Closing an energy window from both sides: 6 electrons in 6 orbitals of MgSe at 2.24 Å

MgSe, with its nuclei 2.24 Å apart along z. We keep 6 electrons in 6 localized RHF/def2-SVP orbitals, and freeze the other 40. Filled in the mean field: 1 = πx(Mg–Se), 2 = πy(Mg–Se), 3 = σ(Mg–Se). Empty: 4 = σ*(Mg–Se), 5 = πx*(Mg–Se), 6 = sp(Mg).

H = Σ h_pq E_pq + ½ Σ (pq|rs)(E_pq E_rs − δ_qr E_ps), where E_pq = a_p†a_q + b_p†b_q, and a and b annihilate up and down electrons. Our bounds are for this finite model, defined by these rounded integrals, with h_pq = h_qp, (pq|rs) = (qp|rs) = (rs|pq) and all others zero. All energies are in millihartree.
h11 = −1933, h22 = −1933, h33 = −2117, h44 = −1567, h55 = −1212, h66 = −1101, h15 = 200, h34 = 320, h36 = 166, h46 = −51
(11|11) = 378, (11|22) = 337, (11|33) = 327, (11|44) = 293, (11|55) = 220, (11|66) = 182, (22|22) = 378, (22|33) = 327, (22|44) = 293, (22|55) = 208, (22|66) = 182, (33|33) = 402, (33|44) = 324, (33|55) = 248, (33|66) = 228, (44|44) = 291, (44|55) = 230, (44|66) = 206, (55|55) = 247, (55|66) = 226, (66|66) = 279
(12|12) = 20, (13|13) = 36, (14|14) = 15, (15|15) = 33, (16|16) = 5, (23|23) = 36, (24|24) = 15, (25|25) = 4, (26|26) = 5, (34|34) = 69, (35|35) = 19, (36|36) = 23, (45|45) = 31, (46|46) = 9, (56|56) = 16
(11|15) = −59, (11|34) = −69, (11|36) = −34, (11|46) = −15, (22|15) = −49, (22|34) = −69, (22|36) = −34, (22|46) = −15, (33|15) = −20, (33|34) = −54, (33|36) = −42, (33|46) = −11, (44|15) = −21, (44|34) = −43, (44|36) = −25, (44|46) = −6, (55|15) = 11, (55|34) = 16, (55|36) = −1, (55|46) = 7, (66|15) = 14, (66|34) = 22, (66|36) = 20, (66|46) = 20
(12|25) = −5, (13|14) = −6, (13|16) = −6, (13|35) = 8, (13|45) = 22, (13|56) = −2, (14|16) = −2, (14|35) = 11, (14|45) = 5, (14|56) = 3, (15|34) = 36, (15|36) = 6, (15|46) = 5, (16|35) = −3, (16|45) = −4, (16|56) = 2, (23|24) = −6, (23|26) = −6, (24|26) = −2, (34|36) = 12, (34|46) = 8, (35|45) = 20, (35|56) = 8, (36|46) = 11, (45|56) = 8

We want a narrow window on the energy E of the lowest singlet. Is the lower bound or the trial state more at fault? The variational 2-RDM (two-electron reduced density matrix) lower bound, or bootstrap, is a semidefinite program. Its unknowns are the one- and two-body moments (expectation values), and it minimizes ⟨H⟩ under conditions that the true state meets. The moments that it finds, the minimizer, need not be those of any state. They can be taken real, and averaged over spin rotations and the changes of orbitals' signs that leave H unchanged. We start with the sum rules ⟨N⟩ = 6, ⟨E_pq N⟩ = 6⟨E_pq⟩ and ⟨S²⟩ = 0, and with ⟨O†O⟩ ≥ 0 for every O that removes two electrons (the P condition), adds two (Q) or moves one (G). At each step we try further conditions, going on to larger ones, up to a limit, if none gains much. We shortlist them by their results, and from that list keep the cheapest that gains at least nine tenths as much as the best. We then try some larger trial states, and take the smallest that would gain more than that condition did. As if full CI were out of reach, we allow at most 148 coefficients.

For orbital 1, say, α1 = a1†a1, β1 = b1†b1, α1′ = 1 − α1, n1 = E11, m1 = 2 − n1, S1 is its spin, and z1, s1 and d1 project on zero, single and double occupation. A configuration lists the number of electrons in each orbital. The upper bound comes from a cheap configuration-interaction (CI) trial state, here CI in the configurations 222000, 121110, 220200, 022020 and 220002, at −7041.544. Its main configurations, with their weights rounded down, are 222000 98.2%, 121110 0.75%, 220200 0.65%, 022020 0.29%, 220002 0.06%. We start from the minimizer's likeliest configuration, and add others, now and later, in order of their gains in perturbation theory. Numbers are computed in floating point unless they are called proved. Proved bounds are rounded outwards. Unproved energies and gains can be off by 1 in their last digit, as we round them so that they add up. Working uses the printed numbers, an expectation value given without working uses the unrounded moments, and a 0 may be a small number rounded.

Step 1. P, Q and G give −7048.203, which leaves a gap of 6.659. We show a few of the moments, rounded, in units of 10⁻⁴. We mostly pick ones that differ a lot from the trial state's, or that a test below depends on.
moment | meaning | trial state | minimizer
m1 | holes in πx(Mg–Se) | 134 | 482
n6 | electrons in sp(Mg) | 12 | 225
m1n5 | holes in πx(Mg–Se) times electrons in πx*(Mg–Se) | 193 | 490
m3n4 | holes in σ(Mg–Se) times electrons in σ*(Mg–Se) | 336 | 520
m3n5 | holes in σ(Mg–Se) times electrons in πx*(Mg–Se) | 76 | 209
E43 | an electron from σ(Mg–Se) to σ*(Mg–Se) | 0 | −185
E64 | an electron from σ*(Mg–Se) to sp(Mg) | 0 | 218
Against the trial state, the minimizer changes the terms of H that move no electrons by +16.52. Among the others, it saves most on moving an electron from σ*(Mg–Se) to sp(Mg) (−4.93), then an electron from σ(Mg–Se) to σ*(Mg–Se) (−3.71), then two electrons from πx(Mg–Se) and σ(Mg–Se) to σ*(Mg–Se) and πx*(Mg–Se) (−2.85).

Erdahl's T1 condition is ⟨O†O + OO†⟩ ≥ 0 for any sum O of products of three annihilators. The three-body terms cancel. T2 is like T1, but for products of a creator followed by two annihilators. The negative eigenvalues of the whole T1 matrix, over spin orbitals, add up to −721 in those units, with most weight on products of the orbitals 135 (9%), 346 (9%), 246 (8%) and 134 (8%). Those of T2 add up to −2142, led by 3†26 (5%), 4†15 (4%), 3†34 (4%) and 3†13 (4%).

To find the numbered tests, we scan thousands of simple inequalities at the minimizer, and pick a few that it breaks, favouring short ones with a large estimated gain.

(1) An odd number of electrons in πx(Mg–Se), σ(Mg–Se) and πx*(Mg–Se) leaves a net spin. With Y = m1 + m3 − n5 − 1 and T = S1 + S3 + S5, Y + 2Tz is odd, so its square is at least 1, and averaging over rotations gives 3Y² + 4T² ≥ 3.
⟨Y²⟩ = ⟨1 − m1 − m3 + 3 n5 + 2 z1 + 2 z3 + 2 d5 + 2 m1m3 − 2 m1n5 − 2 m3n5⟩ = 10000 − 482 − 367 + 3(353) + 2(84) + 2(123) + 2(72) + 2(164) − 2(490) − 2(209) = 9698
⟨T²⟩ = ⟨¾ s1 + ¾ s3 + ¾ s5 + 2 S1·S3 + 2 S1·S5 + 2 S3·S5⟩ = ¾(313) + ¾(122) + ¾(208) + 2(−54) + 2(−128) + 2(27) ≈ 172
⟨3Y² + 4T² − 3⟩ = 3(9698) + 4(172) − 30000 = −218, which is impossible. The trial state gives 0.

(2) This tests the amplitude for moving two electrons from πx(Mg–Se) and πx*(Mg–Se) to σ*(Mg–Se) and sp(Mg) with the T1 operators u = a1a3a5, v = a3a4a6 and w = a1a5a6, writing (u,v) for ⟨u†v + vu†⟩.
(u,u) = ⟨α1α3α5 + α1′α3′α5′⟩ = ⟨½ n5 + ¼ m1m3 − ¼ m1n5 − ¼ m3n5 + ⅓ S1·S3 + ⅓ S1·S5 + ⅓ S3·S5⟩ = ½(353) + ¼(164) − ¼(490) − ¼(209) + ⅓(−54) + ⅓(−128) + ⅓(27) ≈ −8.9, which is already impossible
(v,v) = ⟨α3α4α6 + α3′α4′α6′⟩ = ⟨½ m3 − ¼ m3n4 − ¼ m3n6 + ¼ n4n6 + ⅓ S3·S4 + ⅓ S3·S6 + ⅓ S4·S6⟩ = ½(367) − ¼(520) − ¼(164) + ¼(52) + ⅓(−70) + ⅓(−16) + ⅓(−11) ≈ −6.8, which is already impossible
(w,w) = ⟨α1α5α6 + α1′α5′α6′⟩ = ⟨½ m1 − ¼ m1n5 − ¼ m1n6 + ¼ n5n6 + ⅓ S1·S5 + ⅓ S1·S6 + ⅓ S5·S6⟩ = ½(482) − ¼(490) − ¼(109) + ¼(39) + ⅓(−128) + ⅓(−56) + ⅓(3) ≈ 41
(u,v) = ⟨−a4†a6†a5a1⟩ = ⟨−⅙ E41E65 + ⅙ E61E45⟩ = −⅙(−15) + ⅙(13) ≈ 4.7
(u,w) = ⟨a6†a3α1′ − a6†a3α5⟩ = ⟨⅙ E63m1 − ⅙ E63n5 + ⅙ E61E13 + ⅙ E53E65⟩ = ⅙(−101) − ⅙(−100) + ⅙(−36) + ⅙(60) ≈ 3.8
(v,w) = ⟨a1†a5†a4a3⟩ = ⟨⅙ E13E54 − ⅙ E53E14⟩ = ⅙(−86) − ⅙(−17) = −11.5
For O = 3u − 3v − w, (O,O) = 9(−8.9) + 9(−6.8) + 41 − 18(4.7) − 6(3.8) + 6(−11.5) ≈ −277, which is impossible. The trial state gives 49. Mixing in 277/326 ≈ 85% of the trial state would repair it, so alone it can close at most that much of the gap.

T2′ extends T2 by letting each of its two squares add its own single annihilators, on any of the same orbitals, to O. Braces limit O to some orbitals. Three sets in braces give the orbitals for each of O's three factors. Doublet or quartet limits O to that spin. We can ask that a few orbitals have a positive reduced density matrix, with only the electron numbers and spins that the other orbitals can complete. Its higher moments are new unknowns, shared with any other condition on those orbitals.
A condition's cost is its number of Lagrange multipliers: one for an equation or inequality, and r(r + 1)/2 for each spin block with r rows, which makes 2034 for P, Q and G. Its least eigenvalue is that of its matrix at the current minimizer, in the moments' units, with a row for each distinct product of operators. Its gain is the rise in the bound when we add it and solve again. A density matrix has a row for each allowed state. Higher moments are chosen to make the least eigenvalue as large as possible, even where kept conditions share them.
To search for good orbitals for a type of condition, we estimate the gains of many choices, solve with up to three of the most promising, and list the best. Other candidates may just take the orbitals of a numbered test. In all we solve with 16 conditions, and list 9.
condition | cost | least eigenvalue | gain
(1) alone | 1 | – | 0.036
(2) alone | 1 | – | 0.169
(1) for every choice of orbitals | 20 | – | 0.065
quartet T2 on {1,4,5} | 45 | −12 | 0.055
T2′ on {1,2} | 81 | 15 | 0.000
T2′ on {3,4}†{1,3}{3,5} | 274 | −11 | 0.073
density matrices of {1,4,5}, {2,3,6}, {2,4,6} and {3,4,6} | 420 | −1.0 | 0.338
T2 on {3,4,6}†{1,5}{3,4,6} | 837 | −23 | 0.666
T1 on {1,3,4,5,6} | 875 | −19 | 0.683
We keep T2 on {3,4,6}†{1,5}{3,4,6}, and the gap falls to 5.993.

We can also lower the upper bound. The trial state has 6 coefficients, one for each spin-adapted configuration, and we try some with more.
trial state | coefficients | fall in energy
the same CI with 220101, 122010, 121011 and 022200 added | 11 | 3.677
CI with at most two singly occupied orbitals | 110 | −2.301
multireference CISD (up to two electrons moved from 222000 or 121110) | 129 | 5.252
multireference CISD (up to two electrons moved from 222000, 121110 or 220200) | 137 | 5.260
We move to the same CI with 220101, 122010, 121011 and 022200 added, at −7045.221, and the gap falls to 2.316.

Step 2.
moment | meaning | trial state | minimizer
m2 | holes in πy(Mg–Se) | 0 | 98
n6 | electrons in sp(Mg) | 45 | 139
m3n4 | holes in σ(Mg–Se) times electrons in σ*(Mg–Se) | 430 | 511
m3n6 | holes in σ(Mg–Se) times electrons in sp(Mg) | 79 | 135
E64 | an electron from σ*(Mg–Se) to sp(Mg) | 97 | 167
With K = n4 + n5 + n6 electrons excited, ⟨K(K − 1)⟩/⟨K⟩ would be 1 for double excitations alone. It is 0.89 in the trial state and 1.07 in the minimizer, whose excitations come in larger bunches.

The negative eigenvalues of T1 add up to −242, led by 344 (18%), 346 (15%), 125 (11%) and 334 (9%). Those of T2 add up to −831, led by 4†15 (9%), 1†34 (9%), 5†34 (7%) and 3†34 (3%).

(3) This tests the amplitude for moving two electrons from σ(Mg–Se) and σ*(Mg–Se) to πx(Mg–Se) and πx*(Mg–Se) with the T1 operators u = a3a4a6, v = a1a5a6 and w = a1a4a5.
(u,u) = ⟨α3α4α6 + α3′α4′α6′⟩ = ⟨½ m3 − ¼ m3n4 − ¼ m3n6 + ¼ n4n6 + ⅓ S3·S4 + ⅓ S3·S6 + ⅓ S4·S6⟩ = −1, which is already impossible
(v,v) = ⟨α1α5α6 + α1′α5′α6′⟩ = ⟨½ m1 − ¼ m1n5 − ¼ m1n6 + ¼ n5n6 + ⅓ S1·S5 + ⅓ S1·S6 + ⅓ S5·S6⟩ = 22
(w,w) = ⟨α1α4α5 + α1′α4′α5′⟩ = ⟨½ m1 − ¼ m1n4 − ¼ m1n5 + ¼ n4n5 + ⅓ S1·S4 + ⅓ S1·S5 + ⅓ S4·S5⟩ = 17
(u,v) = ⟨a1†a5†a4a3⟩ = ⟨⅙ E13E54 − ⅙ E53E14⟩ = −11
(u,w) = ⟨a3†a6†a5a1⟩ = ⟨⅙ E31E65 − ⅙ E61E35⟩ = 0
(v,w) = ⟨a6†a4α1′ − a6†a4α5⟩ = ⟨⅙ E64m1 − ⅙ E64n5 + ⅙ E61E14 + ⅙ E54E65⟩ = 7
For O = 4u + 2v − w, (O,O) = 16(−1) + 4(22) + 17 + 16(−11) − 8(0) − 4(7) = −115, which is impossible. The trial state gives 34. So alone it can close at most 115/149 ≈ 77% of the gap.

We solve with 11 conditions, and list 7.
condition | cost | least eigenvalue | gain
(3) alone | 1 | – | 0.054
T2′ on {1,2} | 81 | 11 | 0.000
T2′ on {1,4,5}†{1,4}{4,5} | 423 | −13 | 0.092
T1 on {1,3,4,5,6} | 875 | −20 | 0.193
density matrices of {1,3,4,5} and {1,3,4,6} | 1720 | −0.70 | 0.500
quartet T2 on {1,2,3,4}†{1,3,4,5,6}{2,3,4,5,6} | 1830 | −17 | 0.149
all of T1 | 2695 | −28 | 0.330
We keep the density matrices of {1,3,4,5} and {1,3,4,6}, and the gap falls to 1.816.

trial state | coefficients | fall in energy
the same CI with 220020, 202200, 021120, 221001, 020220, 120111, 021021 and 120012 added | 20 | 1.488
CI with a fixed number of electrons in each group of orbitals (2 in {1,5}, 2 in {2,6}, 2 in {3,4}) | 37 | −2.544
multireference CISD (up to two electrons moved from 222000 or 121110) | 129 | 1.575
multireference CISD (up to two electrons moved from 222000, 121110 or 220200) | 137 | 1.583
We move to the same CI with 220020, 202200, 021120, 221001, 020220, 120111, 021021 and 120012 added, at −7046.709, and the gap falls to 0.328.

Step 3.
moment | meaning | trial state | minimizer
m2 | holes in πy(Mg–Se) | 14 | 47
n6 | electrons in sp(Mg) | 67 | 98
S2·S6 | spin correlation of πy(Mg–Se) and sp(Mg) | 0 | −10
E43 | an electron from σ(Mg–Se) to σ*(Mg–Se) | −141 | −174
E64 | an electron from σ*(Mg–Se) to sp(Mg) | 116 | 141
Against the trial state, the minimizer changes the terms of H that move no electrons by +1.58. Among the others, it saves most on moving an electron from σ*(Mg–Se) to sp(Mg) (−0.62), then an electron from σ(Mg–Se) to σ*(Mg–Se) (−0.45), then two electrons from πx(Mg–Se) and σ(Mg–Se) to σ*(Mg–Se) and πx*(Mg–Se) (−0.24).

The negative eigenvalues of T1 add up to −27, led by 135 (20%), 246 (18%), 125 (16%) and 346 (13%). Those of T2 add up to −54, led by 5†15 (9%), 4†15 (5%), 5†35 (5%) and 4†34 (4%).

Three-positivity is ⟨O†O⟩ ≥ 0 for every O with terms of degree one and three, with the three-body moments as new unknowns.
We solve with 14 conditions, and list 9.
condition | cost | least eigenvalue | gain
density matrices of {1,2,3}, {1,2,4}, {1,2,5} and {1,2,6} | 420 | −0.01 | 0.005
three-positivity on {1,2,5} | 1094 | −0.11 | 0.001
quartet T2 on {1,3,4,5,6} | 1275 | −1.1 | 0.015
all of T1 | 2695 | −2.3 | 0.018
T2′ on {3,4,5,6}†{1,3,4,5}{1,3,4,5} | 3075 | −1.7 | 0.008
three-positivity on {1,2,3,5} | 5732 | −0.11 | 0.006
T2 on {1,3,4,5,6} | 9150 | −2.8 | 0.039
three-positivity on {1,3,4,5,6} | 21330 | −3.9 | 0.213
all of T2 | 27531 | −4.1 | 0.212
We keep three-positivity on {1,3,4,5,6}, and the gap falls to 0.115.

trial state | coefficients | fall in energy
the same CI with 120210 and 202002 added | 22 | 0.060
the same CI with 120210, 202002, 022002 and 202020 added | 24 | 0.073
CISD (up to two electrons moved from 222000) | 55 | −0.641
multireference CISD (up to two electrons moved from 222000 or 121110) | 129 | 0.087
The condition gained more, so the trial state stays.

We stop here, as the gap is under 0.3.

These three additions cost 23887. Leaving out each addition in turn would lose 0.000, 0.000 and 0.213. So the density matrices of {1,3,4,5} and {1,3,4,6}, for one, could now be dropped. For comparison, with the last trial state, P, Q and G would leave 0.585 with all of T1 at a cost of 2695, or 0.126 with all of T2′ at a cost of 30201.

For the conditions that we kept, the Lagrange multipliers write H as a constant plus terms with nonnegative expectation values (a sum-of-squares certificate, too long to print). Rounding them and the trial state, checking in exact arithmetic and rounding the result outwards proves −7046.825 ≤ E ≤ −7046.709.
Evaluating the certificate in the trial state shows where the remaining gap is, rounded so as to add up: 0.012 in P, 0.022 in Q, 0.008 in G, 0.012 in the density matrices of {1,3,4,5} and {1,3,4,6} and 0.061 in three-positivity on {1,3,4,5,6}. The other condition has under 0.001. Full CI, which is affordable here, gives −7046.808, so 0.099 of the gap is the trial state's own error.